Three charges in a plane: a lower bound from the local energy, built term by term

Particles 1, 2 and 3 move in the xy plane with masses 1, 1 and 0.25 and charges −1, −3 and 4, and their centre of mass is at rest. The distances of 1 and 2 from 3 are a and b, and from each other u. Throughout, ∇² stands for Σ∇ᵢ²/mᵢ and ∇f·∇g for Σ∇ᵢf·∇ᵢg/mᵢ, summed over the moving particles. E is the ground-state energy. In units with ħ = 1, in which the Coulomb energy of unit charges at unit distance is 1,
  H = −∇²/2 + V, with V = −4/a − 12/b + 3/u.
A large variational calculation gives E ≈ −58.822 (computed), and the continuum starts at −57.6. The task is to prove a lower bound without a basis set.

The configurations are |a − b| ≤ u ≤ a + b. The cosines of the triangle's angles at 1, 2 and 3 are c₁ = (a² + u² − b²)/(2au), c₂ = (b² + u² − a²)/(2bu) and c = (a² + b² − u²)/(2ab). The lowest state is unique and has no nodes, so it is a function of a, b and u. With Δ = ∇²,
  |∇a|² = 5, |∇b|² = 5, |∇u|² = 2, ∇a·∇b = 4c, ∇a·∇u = c₁, ∇b·∇u = c₂, Δa = 5/a, Δb = 5/b, Δu = 2/u.

The local energy of φ = exp(−S) is
  W = Hφ/φ = V + ΔS/2 − |∇S|²/2.
For any state ψ of this form, integration by parts gives ⟨ψ|H − W|ψ⟩ = ∫|∇ψ − ψ∇φ/φ|²/2 ≥ 0, so E ≥ inf W (Barta's inequality). Here S must be finite inside the region. It may have cusps, but no kink across a surface, which would add a delta function to W. W is concave in the coefficients of S, so optimizing them is a convex problem with one constraint for each configuration, and only a few constraints are active. Adding a multiple of f to S changes W at the rate Δf/2 − ∇S·∇f. It can raise the best bound by at most its coefficient times the sum of these rates, weighted by the active constraints' Lagrange multipliers. Limits are for ε → 0⁺. Where W diverges, the constraint is that its leading coefficient is not negative, and the rates are those of that coefficient. The rates use the printed coefficients. Multipliers and optimized values are only computed. The multipliers add up to 1, apart from those where W diverges, and negligible ones are left out. “Proved” means that W ≥ the bound, with its denominators cleared, was verified rigorously for all configurations by Bernstein subdivision. Proved bounds are rounded down, and the gaps and their percentages come from the bounds and E as printed.

Start with S = αa + βb + γu, for which
  W = (5α − 8)/(2a) + (5β − 24)/(2b) + (γ + 3)/u − 5α²/2 − 5β²/2 − γ² − 4αβc − αγc₁ − βγc₂.
With γ = 0, β = 4.8 and α = 1.6, E ≥ −95 is proved, which leaves a gap of 36 to the computed E.
At the optimum, the active constraints are:
  (1) a = 0.5, b = 1/ε + 0.5, u = 1/ε (particle 2 far away, in line on the same side of 3): W → −5α²/2 − 4αβ + αγ − 5β²/2 − βγ − γ² + 5α − 8, multiplier 0.5
  (2) a = 1/ε + 0.5, b = 0.5, u = 1/ε (particle 1 far away, in line on the same side of 3): W → −5α²/2 − 4αβ − αγ − 5β²/2 + βγ − γ² + 5β − 24, multiplier 0.5
  (3) a = 0.5 + ε, b = ε, u = 0.5 (particle 2 at 3, in line on the same side of 3): εW → 5β/2 − 12, multiplier 11
  (4) a = ε, b = 0.5 + ε, u = 0.5 (particle 1 at 3, in line on the same side of 3): εW → 5α/2 − 4, multiplier 9.9
Constraint (1) lies on a = ℓ, b = 1/ε + ℓ, u = 1/ε for some ℓ, where
  W → (5α − 8)/(2ℓ) − 5(α + 0.8β − 0.2γ)²/2 − 9(β + γ)²/10.

Each new term comes from a scan of simple ones, with constants sized from the variational wave function. Every candidate in turn is added, with all the coefficients roughly optimized, and one is picked by how much of the gap it closes, with a penalty for a long Δf. The other candidates shown are sampled afterwards, favouring those that gain, but leaving out any that beat it or nearly tie. Pairs of the candidates shown are tried too, though some may be skipped. A pair is kept only if it looks clearly better than those tried that include the term picked and have no tiny coefficient. The search also tries dropping a term that it added earlier, or changing any constant in it. These tries are reported only when they are adopted.

Round 1. About 170 candidates are tried for a term δf, including these:
  f = ab/(a + b), Δf = (5a⁴ + 3a³b + 3ab³ − 8abu² + 5b⁴)/(ab(a + b)³).
  f = bu/(5 + a + b + u), Δf = 2b/(u(5 + a + b + u)) + 5u/(b(5 + a + b + u)) + 2c₂/(5 + a + b + u) − 5bu/(a(5 + a + b + u)²) − 2b(3 + c₁ + c₂)/(5 + a + b + u)² − u(15 + 8c + 2c₂)/(5 + a + b + u)² + 4bu(6 + 4c + c₁ + c₂)/(5 + a + b + u)³.
  f = au/(a + b + u), Δf = (a⁴ + 2a³b − 2a³u + 2a²b² − 2ab²u − 8au³ − b⁴ + 2b²u² + 5bu³ + 4u⁴)/(abu(a + b + u)²).
Two more from the sample are left out, because their weighted sums of rates are unreliable.
With all the coefficients optimized again:
  f | rates at (1), (2), (3), (4) | weighted sum | best δ | bound
  ab/(a + b) | −22, −25, 2.5, 2.5 | 29 | 0.26 | −88
  bu/(5 + a + b + u) | −2.9, −13, 0.21, −0.017 | −5.8 | no gain (meaning under about 1% of what is left to gain)
  au/(a + b + u) | −11.1, 0.35, −0.625, 1.25 | 0.13 | no gain
Keep ab/(a + b), so that S = αa + βb + γu + δab/(a + b).
With δ = 0.26, γ = 0.1, β = 4.55 and α = 1.35, E ≥ −89 is proved, which leaves a gap of 30.
At the optimum, the active constraints are:
  (1) a = 1/ε, b = 1/ε² + 1/ε, u = 1/ε² (both far away, in line on the same side of 3): W → −5α²/2 − 4αβ + αγ − 5αδ − 5β²/2 − βγ − 4βδ − γ² + γδ − 5δ²/2, multiplier 0.87
  (2) a = 1/ε² + 1/ε, b = 1/ε, u = 1/ε² (both far away, in line on the same side of 3): W → −5α²/2 − 4αβ − αγ − 4αδ − 5β²/2 + βγ − 5βδ − γ² + γδ − 5δ²/2, multiplier 0.13
  (3) a = ε, b = 0.13ε, u = 1.13ε (both at 3, in line on opposite sides of 3): the coefficient of 1/ε in W, multiplier 1.3
  (4) a = 0.143ε, b = ε, u = 1.143ε (both at 3, in line on opposite sides of 3): the coefficient of 1/ε in W, multiplier 1.3

Round 2. About 170 candidates are tried for a term ηf, including these:
  f = 1/(5 + a + b + u), Δf = −5/(a(5 + a + b + u)²) − 5/(b(5 + a + b + u)²) − 2/(u(5 + a + b + u)²) + 4(6 + 4c + c₁ + c₂)/(5 + a + b + u)³.
  f = ln(1 + a² + b²), Δf = 4(10 + a² + b² + 4u²)/(1 + a² + b²)².
  f = ln(0.5 + a² + b²), Δf = 16(5 + a² + b² + 4u²)/(1 + 2a² + 2b²)².
  f = 1/(0.5 + a + b + u), Δf = −5/(a(0.5 + a + b + u)²) − 5/(b(0.5 + a + b + u)²) − 2/(u(0.5 + a + b + u)²) + 4(6 + 4c + c₁ + c₂)/(0.5 + a + b + u)³.
With all the coefficients optimized again:
  f | rates at (1), (2), (3), (4) | weighted sum | best η | bound
  1/(5 + a + b + u) | 0, 0, −0.90, −0.83 | −2.2 | −13 | −83.3
  ln(1 + a² + b²) | 0, 0, 0, 0 | 0 | no gain
  ln(0.5 + a² + b²) | 0, 0, 0, 0 | 0 | no gain
  1/(0.5 + a + b + u) | 0, 0, −90, −83 | −220 | −0.33 | −74.8
Keep 1/(0.5 + a + b + u), so that S = αa + βb + γu + δab/(a + b) + η/(0.5 + a + b + u).
With η = −0.3, δ = 1.3, γ = 1.1, β = 3.68 and α = 0.64, E ≥ −75.3 is proved, which leaves a gap of 16.
At the optimum, the active constraints are:
  (1) a = 0.069, b = 0.327, u = 0.258 (in line on the same side of 3): multiplier 0.41
  (2) a = 0.322, b = 0.049, u = 0.273 (in line on the same side of 3): multiplier 0.36
  (3) a = 1/ε, b = 1/ε² + 1/ε, u = 1/ε² (both far away, in line on the same side of 3): W → −5α²/2 − 4αβ + αγ − 5αδ − 5β²/2 − βγ − 4βδ − γ² + γδ − 5δ²/2, multiplier 0.13
  (4) a = 0.086, b = 0.051, u = 0.137 (in line on opposite sides of 3): multiplier 0.1

Round 3. About 170 candidates are tried for a term ζf, including these:
  f = (a − b)²/(0.3 + u), Δf = 10(a − b)/(a(0.3 + u)) − 10(a − b)/(b(0.3 + u)) + 4(5 − 4c)/(0.3 + u) − 2(a − b)²/(u(0.3 + u)²) + 4(a − b)(c₂ − c₁)/(0.3 + u)² + 4(a − b)²/(0.3 + u)³.
  f = 1/(0.3 + a + b), Δf = −5/(a(0.3 + a + b)²) − 5/(b(0.3 + a + b)²) + 4(5 + 4c)/(0.3 + a + b)³.
  f = u²/(0.3 + u), Δf = 8/(0.3 + u) − 10u/(0.3 + u)² + 4u²/(0.3 + u)³.
  f = u²/(a + b), Δf = 8/(a + b) − 5u²/(a(a + b)²) − 5u²/(b(a + b)²) − 4u(c₁ + c₂)/(a + b)² + 4u²(5 + 4c)/(a + b)³.
With all the coefficients optimized again:
  f | rates at (1), (2), (3), (4) | weighted sum | best ζ | bound
  (a − b)²/(0.3 + u) | −30, −40, −3.9, 43 | −23 | −0.44 | −67.8
  1/(0.3 + a + b) | 69, 45, 0, −340 | 10 | 0.16 | −74.1
  u²/(0.3 + u) | 0.35, 4.6, −3.9, 1.1 | 1.4 | 5.1 | −71.7
  u²/(a + b) | 26, 35, 43, −73 | 22 | 0.26 | −71.4
Keep (a − b)²/(0.3 + u), so that S = αa + βb + γu + δab/(a + b) + η/(0.5 + a + b + u) + ζ(a − b)²/(0.3 + u).
With ζ = −0.44, η = −0.2, δ = 0, γ = 0.7, β = 4.23 and α = 1.1, E ≥ −68.3 is proved, which leaves a gap of 9.5.
At the optimum, the active constraints are:
  (1) a = 0.25, b = 0.035, u = 0.215 (in line on the same side of 3): multiplier 0.35
  (2) a = 0.066, b = 0.287, u = 0.221 (in line on the same side of 3): multiplier 0.26
  (3) a = 1/ε², b = 1/ε, u = 1/ε² + 1/ε (both far away, in line on opposite sides of 3): multiplier 0.25
  (4) a = 1/ε, b = 1.1/ε, u = 0.1/ε (both far away, in line on the same side of 3): multiplier 0.12
  (5) a = 1/ε, b = 1/ε² + 1/ε, u = 1/ε² (both far away, in line on the same side of 3): W → −5α²/2 − 4αβ + αγ − 5αδ + αζ − 5β²/2 − βγ − 4βδ − βζ − γ² + γδ − 2γζ − 5δ²/2 + δζ − ζ², multiplier 0.02

Round 4. The term ab/(a + b) now adds little, as the others alone can reach −67.9.
Drop it, so that S = αa + βb + γu + η/(0.5 + a + b + u) + ζ(a − b)²/(0.3 + u).
With ζ = −0.44, η = −0.2, γ = 0.7, β = 4.23 and α = 1.1, E ≥ −68.3 is proved, which leaves a gap of 9.5.
At the optimum, the active constraints are:
  (1) a = 0.25, b = 0.035, u = 0.215 (in line on the same side of 3): multiplier 0.35
  (2) a = 0.066, b = 0.287, u = 0.221 (in line on the same side of 3): multiplier 0.26
  (3) a = 1/ε², b = 1/ε, u = 1/ε² + 1/ε (both far away, in line on opposite sides of 3): W → −5α²/2 + 4αβ − αγ − 17αζ − 5β²/2 − βγ + 19βζ − γ² + 2γζ − 37ζ², multiplier 0.25
  (4) a = 1/ε, b = 2/ε, u = 1/ε (both far away, in line on the same side of 3): W → −5α²/2 − 4αβ + αγ + αζ − 5β²/2 − βγ − βζ − γ² − 2γζ − ζ², multiplier 0.14

Round 5. About 170 candidates are tried for a term δf, including these:
  f = u²/(3 + u), Δf = 8/(3 + u) − 10u/(3 + u)² + 4u²/(3 + u)³.
  f = ln(0.3 + (a − b)²), Δf = 10(a − b)/(a(0.3 + (a − b)²)) − 10(a − b)/(b(0.3 + (a − b)²)) + 4(5 − 4c)/(0.3 + (a − b)²) + 8(4c − 5)(a − b)²/(0.3 + (a − b)²)².
  f = (b − u)/(3 + b + u), Δf = 5/(b(3 + b + u)) − 2/(u(3 + b + u)) − 5(b − u)/(b(3 + b + u)²) − 2(b − u)/(u(3 + b + u)²) − 6/(3 + b + u)² + 2(7 + 2c₂)(b − u)/(3 + b + u)³.
  f = ln(2 + a − b + u), Δf = 5/(a(2 + a − b + u)) − 5/(b(2 + a − b + u)) + 2/(u(2 + a − b + u)) − 2(6 − 4c + c₁ − c₂)/(2 + a − b + u)².
  f = ln(0.3 + u²), Δf = 8/(0.3 + u²) − 8u²/(0.3 + u²)².
  f = a²/(2 + a + b + u), Δf = 20/(2 + a + b + u) − 5a²/(b(2 + a + b + u)²) − 2a²/(u(2 + a + b + u)²) − a(25 + 16c + 4c₁)/(2 + a + b + u)² + 4a²(6 + 4c + c₁ + c₂)/(2 + a + b + u)³.
  f = ln(3 + u²), Δf = 24/(3 + u²)².
With all the coefficients optimized again:
  f | rates at (1), (2), (3), (4) | weighted sum | best δ | bound
  u²/(3 + u) | 1.4, 0.57, −7.6, −3.7 | −1.8 | −0.88 | −67.2
  ln(0.3 + (a − b)²) | −70, −38, 0, 0 | −34 | −0.064 | −66.7
  (b − u)/(3 + b + u) | 12, −5.6, 0, 0 | 2.7 | 1.2 | −66.1
  ln(2 + a − b + u) | −22, 17, 0, 0 | −3.3 | −1.3 | −66.5
  ln(0.3 + u²) | 12, 4.4, 0, 0 | 5.3 | 0.69 | −65.3
  a²/(2 + a + b + u) | −2.1, 2.5, 22, −7.9 | 4.3 | 0.40 | −67.1
  ln(3 + u²) | 1.6, 0.67, 0, 0 | 0.73 | 2.0 | −67.0
Keep ln(0.3 + u²), so that S = αa + βb + γu + η/(0.5 + a + b + u) + ζ(a − b)²/(0.3 + u) + δ ln(0.3 + u²).
With δ = 0.7, ζ = −0.47, η = −0.25, γ = −0.2, β = 4.15 and α = 1.01, E ≥ −65.5 is proved, which leaves a gap of 6.7.
At the optimum, the active constraints are:
  (1) a = 0.42, b = 0.068, u = 0.428 (92° apart as seen from 3): multiplier 0.54
  (2) a = 1.2/ε, b = 1.01/ε, u = 0.21/ε (both far away, 5° apart as seen from 3): multiplier 0.23
  (3) a = 0.05, b = 0.26, u = 0.21 (in line on the same side of 3): multiplier 0.13
  (4) a = 0.249, b = 0.05, u = 0.231 (63° apart as seen from 3): multiplier 0.07
  (5) a = 1/ε², b = 1/ε, u = 1/ε² + 1/ε (both far away, in line on opposite sides of 3): W → −5α²/2 + 4αβ − αγ − 17αζ − 5β²/2 − βγ + 19βζ − γ² + 2γζ − 37ζ², multiplier 0.03

Round 6. About 170 candidates are tried for a term κf, including these:
  f = ln(3 + a), Δf = 5/(a(3 + a)) − 5/(3 + a)².
  f = b/(5 + a + u), Δf = 5/(b(5 + a + u)) − 2(4c + c₂)/(5 + a + u)² − 5b/(a(5 + a + u)²) − 2b/(u(5 + a + u)²) + 2b(7 + 2c₁)/(5 + a + u)³.
  f = (a − b)³/(0.3 + u)², Δf = 15(a − b)²/(a(0.3 + u)²) − 15(a − b)²/(b(0.3 + u)²) + 12(5 − 4c)(a − b)/(0.3 + u)² − 4(a − b)³/(u(0.3 + u)³) + 12(a − b)²(c₂ − c₁)/(0.3 + u)³ + 12(a − b)³/(0.3 + u)⁴.
  f = (a − b)²/(1 + u), Δf = 10(a − b)/(a(1 + u)) − 10(a − b)/(b(1 + u)) + 4(5 − 4c)/(1 + u) − 2(a − b)²/(u(1 + u)²) + 4(a − b)(c₂ − c₁)/(1 + u)² + 4(a − b)²/(1 + u)³.
  f = ln(0.3 + (a − b)²).
  f = (u − a)³/(0.5 + b)², Δf = −15(u − a)²/(a(0.5 + b)²) + 6(u − a)²/(u(0.5 + b)²) + 6(7 − 2c₁)(u − a)/(0.5 + b)² − 10(u − a)³/(b(0.5 + b)³) + 12(4c − c₂)(u − a)²/(0.5 + b)³ + 30(u − a)³/(0.5 + b)⁴.
With all the coefficients optimized again:
  f | rates at (1), (2), (3), (4), (5) | weighted sum | best κ | bound
  ln(3 + a) | 0.37, 0, 8.5, −1.4, 0 | 1.2 | 0.33 | −65.0
  b/(5 + a + u) | 2.2, 0, −3.8, 4.5, 0 | 1.0 | 2.1 | −64.8
  (a − b)³/(0.3 + u)² | 13, 5.4, 21, −0.24, 150 | 15 | 0.16 | −63.5
  (a − b)²/(1 + u) | 1.7, 5.1, −14, −4.5, 96 | 2.8 | 0.34 | −64.9
  ln(0.3 + (a − b)²) | −8.1, 0, −50, −19, 0 | −12 | −0.10 | −64.6
  (u − a)³/(0.5 + b)² | 0.37, 24, 5.5, −0.85, −25 | 5.6 | 0.11 | −65.0
Keep (a − b)³/(0.3 + u)², so that S = αa + βb + γu + η/(0.5 + a + b + u) + ζ(a − b)²/(0.3 + u) + δ ln(0.3 + u²) + κ(a − b)³/(0.3 + u)².
With κ = 0.17, δ = 0.7, ζ = −0.56, η = −0.2, γ = 0.03, β = 4.215 and α = 0.92, E ≥ −63.7 is proved, which leaves a gap of 4.9.
At the optimum, the active constraints are:
  (1) a = 1.05/ε, b = 1.007/ε, u = 0.057/ε (both far away, 2° apart as seen from 3): multiplier 0.33
  (2) a = 0.159, b = 0.146, u = 0.199 (81° apart as seen from 3): multiplier 0.34
  (3) a = 0.392, b = 0.112, u = 0.412 (92° apart as seen from 3): multiplier 0.17
  (4) a = 0.539, b = 0.019, u = 0.558 (in line on opposite sides of 3): multiplier 0.11
  (5) a = 0.032, b = 0.166, u = 0.134 (in line on the same side of 3): multiplier 0.05

Round 7. About 170 candidates are tried for a term νf, including these:
  f = (a − b)/(1 + a + b), Δf = −(5 + 15a + 15b + 2a² + 2b² + 8u²)(a − b)/(ab(1 + a + b)³).
  f = (a − b)²/(1 + a + b)², Δf = 10(a − b)/(a(1 + a + b)²) − 10(a − b)/(b(1 + a + b)²) + 4(5 − 4c)/(1 + a + b)² − 10(a − b)²/(a(1 + a + b)³) − 10(a − b)²/(b(1 + a + b)³) + 12(5 + 4c)(a − b)²/(1 + a + b)⁴.
  f = u²/(a + b).
  f = ab/(a + b).
  f = a²/(3 + a), Δf = 20/(3 + a) − 25a/(3 + a)² + 10a²/(3 + a)³.
  f = ln(3 + a).
  f = u²/(0.3 + u).
With all the coefficients optimized again:
  f | rates at (1), (2), (3), (4), (5) | weighted sum | best ν | bound
  (a − b)/(1 + a + b) | 0, 10, 3.2, −84, 59 | −2.3 | −0.029 | −63.4
  (a − b)²/(1 + a + b)² | 0, 5.4, 5.9, −48, −12 | −3.0 | −0.027 | −63.4
  u²/(a + b) | 0.19, 16, 7.9, −140, 37 | −6.7 | no gain
  ab/(a + b) | −12, −7.4, −7.3, 92, 25 | 3.7 | no gain
  a²/(3 + a) | −21, 2.1, 1.7, 6.6, 2.8 | −5.1 | −0.21 | −63.0
  ln(3 + a) | 0, 1.9, 0.51, 5.4, 18 | 2.2 | 0.65 | −62.9
  u²/(0.3 + u) | 2.9, 1.1, −1.6, −5.4, 3.8 | 0.66 | 3.2 | −62.2
Keep u²/(0.3 + u), so that S = αa + βb + γu + η/(0.5 + a + b + u) + ζ(a − b)²/(0.3 + u) + δ ln(0.3 + u²) + κ(a − b)³/(0.3 + u)² + νu²/(0.3 + u).
With ν = 3, κ = 0.2, δ = 0.3, ζ = −0.6, η = −0.22, γ = −2.08, β = 4.21 and α = 0.884, E ≥ −62.4 is proved, which leaves a gap of 3.6.
At the optimum, the active constraints are:
  (1) a = 0.465, b = 0.17, u = 0.491 (89° apart as seen from 3): multiplier 0.63
  (2) a = 0.18, b = 0.04, u = 0.14 (in line on the same side of 3): multiplier 0.14
  (3) a = 1.16/ε, b = 1.1/ε, u = 0.26/ε (both far away, 13° apart as seen from 3): multiplier 0.13
  (4) a = 0.032, b = 0.144, u = 0.112 (in line on the same side of 3): multiplier 0.06
  (5) a = 0.864, b = 0.049, u = 0.913 (in line on opposite sides of 3): multiplier 0.03
  (6) a = 0.185, b = 0.126, u = 0.203 (79° apart as seen from 3): multiplier 0.01
  (7) a = 1/ε + ε, b = ε, u = 1/ε (particle 2 at 3, particle 1 far away, in line on the same side of 3): εW → 2.5β − 5ζ − 7.5κ − 12, multiplier 1.5

Round 8. About 160 candidates are tried for a term τf, including these:
  f = 1/(0.3 + a + b).
  f = 1/(3 + a + b), Δf = −5/(a(3 + a + b)²) − 5/(b(3 + a + b)²) + 4(5 + 4c)/(3 + a + b)³.
  f = ab/(1 + a + b)², Δf = 5a/(b(1 + a + b)²) + 5b/(a(1 + a + b)²) + 8c/(1 + a + b)² − 2a(15 + 8c)/(1 + a + b)³ − 2b(15 + 8c)/(1 + a + b)³ + 12ab(5 + 4c)/(1 + a + b)⁴.
  f = u²/(0.3 + a + b)², Δf = 8/(0.3 + a + b)² − 10u²/(a(0.3 + a + b)³) − 10u²/(b(0.3 + a + b)³) − 8u(c₁ + c₂)/(0.3 + a + b)³ + 12u²(5 + 4c)/(0.3 + a + b)⁴.
  f = ab/(0.3 + a + b)², Δf = 5a/(b(0.3 + a + b)²) + 5b/(a(0.3 + a + b)²) + 8c/(0.3 + a + b)² − 2a(15 + 8c)/(0.3 + a + b)³ − 2b(15 + 8c)/(0.3 + a + b)³ + 12ab(5 + 4c)/(0.3 + a + b)⁴.
  f = u²/(a + b).
With all the coefficients optimized again:
  f | best τ | bound
  1/(0.3 + a + b) | 0.083 | −61.4
  1/(3 + a + b) | no gain
  ab/(1 + a + b)² | no gain
  u²/(0.3 + a + b)² | 0.014 | −62.2
  ab/(0.3 + a + b)² | no gain
  u²/(a + b) | 0.015 | −62.1
Keep 1/(0.3 + a + b), so that S = αa + βb + γu + η/(0.5 + a + b + u) + ζ(a − b)²/(0.3 + u) + δ ln(0.3 + u²) + κ(a − b)³/(0.3 + u)² + νu²/(0.3 + u) + τ/(0.3 + a + b).
With τ = 0.08, ν = 3.5, κ = 0.2, δ = 0.38, ζ = −0.584, η = −0.462, γ = −3, β = 4.232 and α = 0.83, E ≥ −61.5 is proved, which leaves a gap of 2.7.

In all, S = 0.83a + 4.232b − 3u − 0.462/(0.5 + a + b + u) − 0.584(a − b)²/(0.3 + u) + 0.38 ln(0.3 + u²) + 0.2(a − b)³/(0.3 + u)² + 3.5u²/(0.3 + u) + 0.08/(0.3 + a + b)
gives E ≥ −61.5. The gap is 7.4% of the first one, and 220% of the binding energy. Optimized, all the terms give −61.4, and leaving out one that was added earlier would give:
  without 1/(0.5 + a + b + u): −63.8
  without (a − b)²/(0.3 + u): −95
  without ln(0.3 + u²): −62.0
  without (a − b)³/(0.3 + u)²: −64.0
  without u²/(0.3 + u): −63.5